The order of the low levels of HeH₃³⁺ (triangle with a long tail, R = 1.5 bohr)

Two electrons move in the continuum around fixed nuclei: H(1), H(2) and He form an equilateral triangle of side R, and H(3) is a distance 2R beyond He, on the line from the triangle's centre, where R = 1.5. In atomic units Ĥ = h₁ + h₂ + 1/r₁₂, with h = −∇²/2 − 1/r_H(1) − 1/r_H(2) − 2/r_He − 1/r_H(3). Energies omit the nuclear repulsion, 1/1.5 + 2·2/1.5 + 2/3 + 2·1/4.364 ≈ 4.458. The point group is C2v, with H(1) at (0, 0.75, −1.38), H(2) at (0, −0.75, −1.38), He at (0, 0, −0.08) and H(3) at (0, 0, 2.92). Levels are numbered 1¹A₁, 2¹A₁, … in each sector. How much of their order can be proved?

Bounds are rounded outwards (lower ones down, upper ones up). Gaps come from the printed numbers.

The states of h below −0.579 are counted by the eigenvalues above 1 of its Birman–Schwinger kernel. Expanding that in 2024 Sturmians, with a bound on the rest, shows that eigenvalue number 31 is at most 0.978, so there are only 30: 13×a₁ + 7×b₂ + 7×b₁ + 3×a₂. Gaussian orbitals |i⟩ approximate those, and 5×a₁ + b₂ + 2×b₁ + a₂ more allow for correlation. Bounds on their residuals prove h ≥ Σ eᵢ|i⟩⟨i| − 0.579(1 − P), where P projects on all 39. These are the main ones used below, with their radius about the centre of charge, their mean inverse distance from each kind of centre (which shows where they sit) and their e:

orbital | √⟨r²⟩ | ⟨1/r_H(1)⟩ | ⟨1/r_He⟩ | ⟨1/r_H(3)⟩ | e
1a₁ | 0.923 | 0.76 | 1.92 | 0.31 | −3.729
2a₁ | 1.75 | 0.98 | 0.91 | 0.27 | −2.384
1b₂ | 1.83 | 0.86 | 0.69 | 0.26 | −2.025
1b₁ | 1.90 | 0.56 | 0.69 | 0.28 | −1.762
3a₁ | 2.6 | 0.33 | 0.55 | 0.79 | −1.727
4a₁ | 2.8 | 0.39 | 0.49 | 0.60 | −1.379
2b₂ | 2.5 | 0.50 | 0.50 | 0.34 | −1.285
2b₁ | 2.8 | 0.40 | 0.43 | 0.34 | −1.166
5a₁ | 3.2 | 0.49 | 0.47 | 0.25 | −1.157

Without repulsion a configuration has its bare energy, the sum of its e. A state with an electron outside P is only known to lie above −3.729 − 0.579 = −4.308, a ceiling on every bound from these orbitals. Bazley's projection restores part of the repulsion: by Cauchy–Schwarz, 1/r₁₂ is at least the operator that is (Q r₁₂ Q)⁻¹ on a set Q of configurations and 0 elsewhere, so that replacement lowers every level. Here Q holds all 1521 products, and the true Ĥ in the same space gives upper bounds (60 s). Each gap is relative to the level's distance below the one-electron ion at −3.726.

level | leading configuration (uncertified) | its bare energy | lower | upper | gap
1¹A₁ | (1a₁)² 93% | −3.729 − 3.729 = −7.458 | −6.445 | −6.371 | 2.8%
1³A₁ | 1a₁ 2a₁ 98% | −3.729 − 2.384 = −6.113 | −5.526 | −5.509 | 0.95%
2¹A₁ | 1a₁ 2a₁ 85% | −3.729 − 2.384 = −6.113 | −5.326 | −5.271 | 3.6%
1³B₂ | 1a₁ 1b₂ 98% | −3.729 − 2.025 = −5.754 | −5.196 | −5.168 | 1.9%
1¹B₂ | 1a₁ 1b₂ 93% | −3.729 − 2.025 = −5.754 | −5.112 | −5.057 | 4.1%
2³A₁ | 1a₁ 3a₁ 94% | −3.729 − 1.727 = −5.456 | −5.069 | −5.059 | 0.75%
3¹A₁ | 1a₁ 3a₁ 80% | −3.729 − 1.727 = −5.456 | −5.032 | −5.007 | 2.0%
1³B₁ | 1a₁ 1b₁ 96% | −3.729 − 1.762 = −5.491 | −4.947 | −4.934 | 1.1%
1¹B₁ | 1a₁ 1b₁ 90% | −3.729 − 1.762 = −5.491 | −4.880 | −4.856 | 2.1%
3³A₁ | 1a₁ 4a₁ 92% | −3.729 − 1.379 = −5.108 | −4.711 | −4.696 | 1.5%
4¹A₁ | 1a₁ 4a₁ 83% | −3.729 − 1.379 = −5.108 | −4.676 | −4.650 | 2.8%
2³B₂ | 1a₁ 2b₂ 89% | −3.729 − 1.285 = −5.014 | −4.601 | −4.581 | 2.3%
2¹B₂ | 1a₁ 2b₂ 87% | −3.729 − 1.285 = −5.014 | −4.598 | −4.576 | 2.6%
2³B₁ | 1a₁ 2b₁ 91% | −3.729 − 1.166 = −4.895 | −4.526 | −4.513 | 1.7%
2¹B₁ | 1a₁ 2b₁ 90% | −3.729 − 1.166 = −4.895 | −4.524 | −4.510 | 1.8%
4³A₁ | 1a₁ 5a₁ 87% | −3.729 − 1.157 = −4.886 | −4.512 | −4.497 | 1.9%
5¹A₁ | 1a₁ 5a₁ 79% | −3.729 − 1.157 = −4.886 | −4.490 | −4.466 | 3.2%

The same calculation puts every other level at −4.444 or above, so exactly 9·1 + 8·3 = 33 states lie lower, counting each level's spin and spatial degeneracy. The proved order is 1¹A₁ < 1³A₁ < 2¹A₁ < 1³B₂ < {1¹B₂, 2³A₁} < 3¹A₁ < 1³B₁ < 1¹B₁ < 3³A₁ < 4¹A₁ < {2³B₂, 2¹B₂} < {2³B₁, 2¹B₁, 4³A₁} < 5¹A₁, with chains of overlapping enclosures in braces. Within braces, 2³B₁ lies below 4³A₁. Repulsion puts 3¹A₁ below 1¹B₁, although 1a₁ 3a₁ starts 0.035 above 1a₁ 1b₁.

Separate Temple–Lehmann bounds with correlated Gaussians narrow 1¹A₁ to [−6.3792759, −6.3792626], 1³A₁ to [−5.5110748, −5.5109848], 2¹A₁ to [−5.2807, −5.2786], 1³B₂ to [−5.172951, −5.172841] and 3¹A₁ to [−5.0151, −5.0106].

Where one configuration makes up at least half of both a triplet and a singlet of the same symmetry, the best of these enclosures test Hund's rule. The means are those of the pure configuration in each spin:

configuration | levels | ⟨r₁₂⟩ | ⟨1/r₁₂⟩ | singlet − triplet | lower level
1a₁ 2a₁ | 1³A₁, 2¹A₁ | 1.85, 1.50 | 0.621, 0.919 | [0.2302848, 0.2324748] | triplet
1a₁ 1b₂ | 1³B₂, 1¹B₂ | 1.91, 1.68 | 0.605, 0.764 | [0.060841, 0.115951] | triplet
1a₁ 3a₁ | 2³A₁, 3¹A₁ | 2.73, 2.69 | 0.424, 0.498 | [0.0439, 0.0584] | triplet
1a₁ 1b₁ | 1³B₁, 1¹B₁ | 1.99, 1.79 | 0.590, 0.724 | [0.054, 0.091] | triplet
1a₁ 4a₁ | 3³A₁, 4¹A₁ | 2.83, 2.79 | 0.419, 0.476 | [0.020, 0.061] | triplet
1a₁ 2b₂ | 2³B₂, 2¹B₂ | 2.50, 2.48 | 0.470, 0.501 | [−0.017, 0.025] | undecided
1a₁ 2b₁ | 2³B₁, 2¹B₁ | 2.82, 2.81 | 0.413, 0.426 | [−0.011, 0.016] | undecided
1a₁ 5a₁ | 4³A₁, 5¹A₁ | 2.91, 2.88 | 0.423, 0.475 | [0.007, 0.046] | triplet